Barta bounds for the 4fφ level of NaLi¹³⁺ at R = 0.6

An electron in ℝ³ has H = −½Δ − 11/r_A − 3/r_B in atomic units, with A and B fixed 0.6 apart. With ξ = (r_A+r_B)/0.6 and η = (r_B−r_A)/0.6, 4fφ is ρ³e^(3iφ)f(ξ)g(η), in cylindrical ρ and φ, where f has no node and g has no node. We enclose its energy E without any integral.

Bounds are rounded outwards (lower ones down, upper ones up). Gaps come from the printed bounds.

The atomic ψ = ρ³e^(3iφ)exp(−(11/4)r_A) has Hψ/ψ = −121/32 − 3/r_B, which has no floor. With both cusps, ρ³e^(3iφ)exp(−(11/4)r_A − (3/4)r_B) has Hψ/ψ = −65/16 − (33/16)cos θ, where AB subtends θ at the electron, so −49/8 ≤ E ≤ −2.

For E = −(50/9)p², 2r_Ar_B(H−E) acts on fg as the sum of
X = −(ξ²−1)∂² − 8ξ∂ + p²(ξ²−1) − 8.4ξ and Y = −(1−η²)∂² + 8η∂ + p²(1−η²) − 4.8η.
X's lowest eigenvalue α and Y's lowest β grow with p and cancel at 4fφ, so α + β ≥ 0 at some p proves E ≥ −(50/9)p². By Barta's inequality they lie within the ranges of Xf/f and Yg/g for positive trial functions.

From below, take p = 1.032, t = (ξ−1)/(ξ+1) in [0,1), and f = (ξ+1)^(0.07) e^(−1.032ξ)h(t). Then Xf/f has the term (2.064×4.07 − 8.4)ξ ≥ 0.00048, and the rest is −0.4245 − 0.2149t − [t(1−t)²h″ + (4 − 5.988t − 2.14t²)h′]/h. Put h = exp(∫v dt) with v = 0.03. That makes the rest
−0.5445 − 0.0362t + 0.066t² − 0.0009t³,
whose turning and end values are −0.5445 at t = 0, −0.5495 at 0.28 and −0.5155 at 1. Adding the ξ term's 0.00048, α ≥ −0.549.
Put g = exp(∫v dη) with v = 0.61 + 0.08η. Then Yg/g = 1.0650 − 4.8η − 1.0650η² − (1−η²)(0.4521 + 0.0976η + 0.0064η²) + 8η(0.61 + 0.08η)
= 0.6129 − 0.0176η + 0.0207η² + 0.0976η³ + 0.0064η⁴,
whose turning and end values are 0.5600 at η = −1, 0.6176 at −0.33, 0.6110 at 0.18 and 0.7200 at 1. So β ≥ 0.560, α + β ≥ 0.011, and E ≥ −(50/9)(1.032)² ≥ −5.917. Here and below, coefficients are shown rounded, but each step and value uses the exact ones.

From above, take p = 1.025, and f = (ξ+1)^(0.09) e^(−1.025ξ)h(t). Then Xf/f has the term (2.05×4.09 − 8.4)ξ ≤ −0.0155, and the rest is −0.5445 − 0.2781t − [t(1−t)²h″ + (4 − 5.92t − 2.18t²)h′]/h. Put h = exp(∫v dt) with v = 0.04. That makes the rest
−0.7045 − 0.0429t + 0.0904t² − 0.0016t³,
whose turning and end values are −0.7045 at t = 0, −0.7096 at 0.24 and −0.6586 at 1. Adding the ξ term's −0.0155, α ≤ −0.674.
Put g = exp(∫v dη) with v = 0.61 + 0.07η. Then Yg/g = 1.0506 − 4.8η − 1.0506η² − (1−η²)(0.4421 + 0.0854η + 0.0049η²) + 8η(0.61 + 0.07η)
= 0.6085 − 0.0054η − 0.0534η² + 0.0854η³ + 0.0049η⁴,
whose turning and end values are 0.4800 at η = −1, 0.6087 at −0.05, 0.6033 at 0.45 and 0.6400 at 1. So β ≤ 0.640, α + β ≤ −0.034, and E ≤ −(50/9)(1.025)² ≤ −5.836.

At p = 1.032, α's floor −0.549 becomes −0.64 without the coefficient 0.03. At p = 1.032, β's floor 0.560 becomes −4.16 without the coefficient 0.61 and −0.08 without the coefficient 0.08. Without (ξ+1)^(0.07), Xf/f would fall like −0.144ξ and give no bound.

Tuning p and the polynomials in the two exponents, of the listed degrees in t and η, gives these bounds on E. It starts from a fit to the finite-difference results below. The slack is how far the floors lie under α and β at the true p.
degrees | lower | upper | gap/(−E) | slack under α, β | time
0, 0 | −9.18 | −4.18 | 85% | 0.1, 5 | 6 ms
0, 1 | −6.13 | −5.79 | 5.8% | 0.1, 0.6 | 50 ms
1, 2 | −5.895 | −5.882 | 0.22% | 0.0008, 0.01 | 0.1 s
1, 3 | −5.8908 | −5.8848 | 0.10% | 0.0008, 0.0004 | 0.1 s
2, 4 | −5.890371 | −5.890322 | 0.00083% | 5×10⁻⁵, 7×10⁻⁶ | 0.1 s
3, 6 | −5.89034905 | −5.89034830 | 1.3×10⁻⁵% | <10⁻⁶, <10⁻⁶ | 0.1 s

Finite differences, uncertified, give E ≈ −5.89035 and α = −β ≈ −0.6129. At degree 2, the best Yg/g touches its floor at −1.00 (weight 0.09) and 0.24 (weight 0.91), the weights being the Lagrange multipliers of the search for the highest floor. As a distribution these have ⟨η⟩ = 0.13 and ⟨η²⟩ = 0.14, against the true 0.13 and 0.13.